The low levels of HeH₄⁵⁺ as a centred tetrahedron

Nucleus 1 (charge 2) is at the origin; nuclei 2–5 (charge 1) are 4 from the origin along (1,1,1), (1,−1,−1), (−1,1,−1) and (−1,−1,1). They are held fixed. An electron in ℝ³, at distances r₁, …, r₅ from them, has H = −½Δ − 2/r₁ − 1/r₂ − 1/r₃ − 1/r₄ − 1/r₅ in atomic units. Which levels lie below −1.125, and in what order?

Bounds are rounded outwards (lower ones down, upper ones up). Gaps come from the printed bounds.

The point group Td makes the sites within {2–5} equivalent. Its 5 symmetry sectors are named here by a function that belongs to each, about the centroid, (s) being the invariant one; (x²−y²) is 2-fold, and (x,y,z) and (z(x²−y²)) are 3-fold. The second level of (s) is called 2(s). One s orbital on each of the 5 sites spans 2×(s) and (x,y,z), and the 15 p orbitals span (s), 3×(x,y,z), (x²−y²) and (z(x²−y²)).

The table gives the distances Rᵢⱼ and, from their unrounded values, the potential of the other charges Zⱼ and ⟨H⟩ (rounded up) in each nucleus's own 1s orbital.
site | to 1 | to 2 | to 3 | to 4 | to 5 | Σ Zⱼ/Rᵢⱼ | 1s energy
1 | 0 | 4 | 4 | 4 | 4 | 1.00 | −2.99
2 | 4 | 0 | 6.53 | 6.53 | 6.53 | 0.959 | −1.45

By Birman–Schwinger, the levels below −(1.5)²/2 are as many as the eigenvalues above 1.5 of Σ ZᵢPᵢₙ/n, where Zᵢ is site i's charge and Pᵢₙ projects on its shell n of Sturmians (hydrogen orbitals with exponent 1.5) in the inner product of −½Δ + 1.125. Past shell N, replacing 1/n by 0 can only lower that count, and by 1/(N+1) only raise it. The larger count is finite once 6/(N+1) < 1.5, from N = 4 on. Interval arithmetic gives these numbers of levels in each sector, and of states in all:
N | (s) | (x,y,z) | others | states | time
2 | ≥1 | ≥0 | ≥0 | ≥1 | 4 ms
3 | ≥1 | ≥0 | ≥0 | ≥1 | 4 ms
4 | 1–5 | 0–5 | 0–2 | 1–25 | 10 ms
6 | 2–3 | 1–2 | 0 | 5–9 | 20 ms
8 | 2–3 | 2 | 0 | 8–9 | 40 ms
12 | 3 | 2 | 0 | 9 | 0.2 s
So exactly 9 states, not counting spin, lie below −1.125.

Moving the exponent from 1.5 until a count changes encloses each level E.
level | N=4 (50 ms) | N=8 (90 ms) | N=16 (1.9 s) | functions | last gap/(−E)
1(s) | [−3.93, −2.13] | [−3.17, −2.79] | [−3.027, −2.961] | 422 | 2%
2(s) | [−2.03, −1.10] | [−1.62, −1.49] | [−1.571, −1.552] | 422 | 1%
3(s) | [−1.77, −0.64] | [−1.34, −1.08] | [−1.241, −1.203] | 422 | 3%
1(x,y,z) | [−2.02, −1.09] | [−1.583, −1.525] | [−1.5588, −1.5522] | 1036 | 0.4%
2(x,y,z) | [−1.69, −0.81] | [−1.37, −1.26] | [−1.333, −1.320] | 1036 | 1%
Of 6 pairs of levels in different sectors, these columns order 2, 4 and 5. N = 16 proves 1(s) < (2(s), 1(x,y,z), overlapping) < 2(x,y,z) < 3(s).

The counts are also what Lehmann's method needs. If (H−λ)(H+1.125) is negative on the span of m independent trial functions of a sector, the top m of its counted levels lie above λ. With Ritz's upper bounds, even-tempered s, p, d and f Gaussians of that symmetry give
1(s) in [−3.000083, −3.000039], 2(s) in [−1.562721, −1.562659] and 3(s) in [−1.22431, −1.22374] (104 functions, 3.6 s);
1(x,y,z) in [−1.55632, −1.55609] and 2(x,y,z) in [−1.32867, −1.32829] (135 functions, 11 s).
Taking the better of each pair of bounds, 1(s) < 2(s) < 1(x,y,z) < 2(x,y,z) < 3(s).

The first excitation, to 2(s), costs between 1.43 and 1.44.

With all lengths times 0.5, N = 16 gives 1(s) in [−4.009, −3.992], 2(s) in [−2.266, −2.251], 1(x,y,z) in [−2.4146, −2.4116], 2(x,y,z) in [−1.7032, −1.7001] and 3(s) in [−1.2476, −1.2411]. So on the way 2(s) crosses 1(x,y,z).